Barta's bound for the XXZ model on a polyhedron of 16 triangles and 2 quadrilaterals

For 12 spins 1/2, H = Σ (−SᵢˣSⱼˣ − SᵢʸSⱼʸ + 2 SᵢᶻSⱼᶻ) over 28 bonds: the path 1–2–…–12, 1–4, 1–5, 1–12, 2–9, 2–12, 3–7, 3–9, 4–7, 5–7, 5–11, 5–12, 6–8, 6–11, 7–9, 8–10, 9–12, 10–12. Bound the lowest energy E with total Sᶻ = 0, and the step from E to the lowest energy with Sᶻ = 1.

Bounds are rounded outwards (lower ones down, upper ones up) unless marked “about”, and the stars' minima are rounded down. Errors and the step's range come from the printed bounds.

Every exchange element is −1/2, though the graph has odd loops, so E ≥ min Hψ/ψ for any ψ > 0 on the 924 configurations with 6 spins down. If a counts antiparallel bonds, ψ = 1 has Hψ/ψ = 14 − 1.5a. As a is at most 20 and averages 28×2×6×6/(12×11) = 168/11, −16 ≤ E ≤ −8.909.

Take ψ = tᵃ with t = 1.29. Exchanging an antiparallel bond's spins adds −½t^(the change in a) to the diagonal energy. The worst configuration at each a:
a | configurations | down spins of the worst | Hψ/ψ
20 | 8 | {1,3,5,6,9,10} | −6 − ½(20t⁻²) ≥ −12.010
18 | 200 | {1,3,5,6,7,10} | −4 − ½(2t² + 8 + 4t⁻² + 4t⁻⁴) ≥ −11.589
16 | 328 | {1,2,4,6,8,10} | −2 − ½(4t² + 12) ≥ −11.329
14 | 256 | {1,2,5,6,7,8} | −½(2t⁴ + 6t² + 6) ≥ −10.762
12 | 100 | {1,2,4,5,6,7} | 2 − ½(4t⁴ + 5t² + 2 + t⁻²) ≥ −9.000
10 | 32 | {1,4…8} | 4 − ½(2t⁶ + 8t⁴) ≥ −11.686
So E ≥ −12.010.

For comparison, a star of d bonds with Sᶻ = m has its lowest level at −Δ/4 − ½√((d+1)²/4 + (Δ² − 1)m²) if |m| ≤ (d − 1)/2, where Δ = 2 is the zz coupling. Its polarized states, at Δd/4, lie higher. H is half the sum of the stars of 4 and 6 bonds around every site, with the minima −0.5 − ½√(2.5² + 3×1.5²) and −0.5 − ½√(3.5² + 3×2.5²), so E ≥ ½(−8×2.303 − 4×3.284) = −15.78.

The eigenvector certifies −10.86679 ≤ E ≤ −10.86678. Barta's and Rayleigh's bounds, each optimized, with parameters counted after symmetry and errors relative to that upper end:
  tᵃ (1 parameter): −11.964 (10%) and −10.800 (0.61%)
  a factor per bond (3 parameters): −11.502 (5.8%) and −10.836 (0.28%)
  + pairs at distance 2 (7 parameters): −11.456 (5.4%) and −10.853 (0.13%)
  + all pairs (7 parameters): −11.456 (5.4%) and −10.853 (0.13%)
Rayleigh's best t is about 1.401, and at its unrounded value Barta's bound is about −19.0.

With 5 spins down, such functions give [−10.514, −10.129]. So by them alone the step lies between −10.514 + 10.853 = 0.339 and −10.129 + 11.456 = 1.327. That sector's eigenvector certifies [−10.13974, −10.13973], and the two eigenvectors narrow the difference to [0.72704, 0.72706].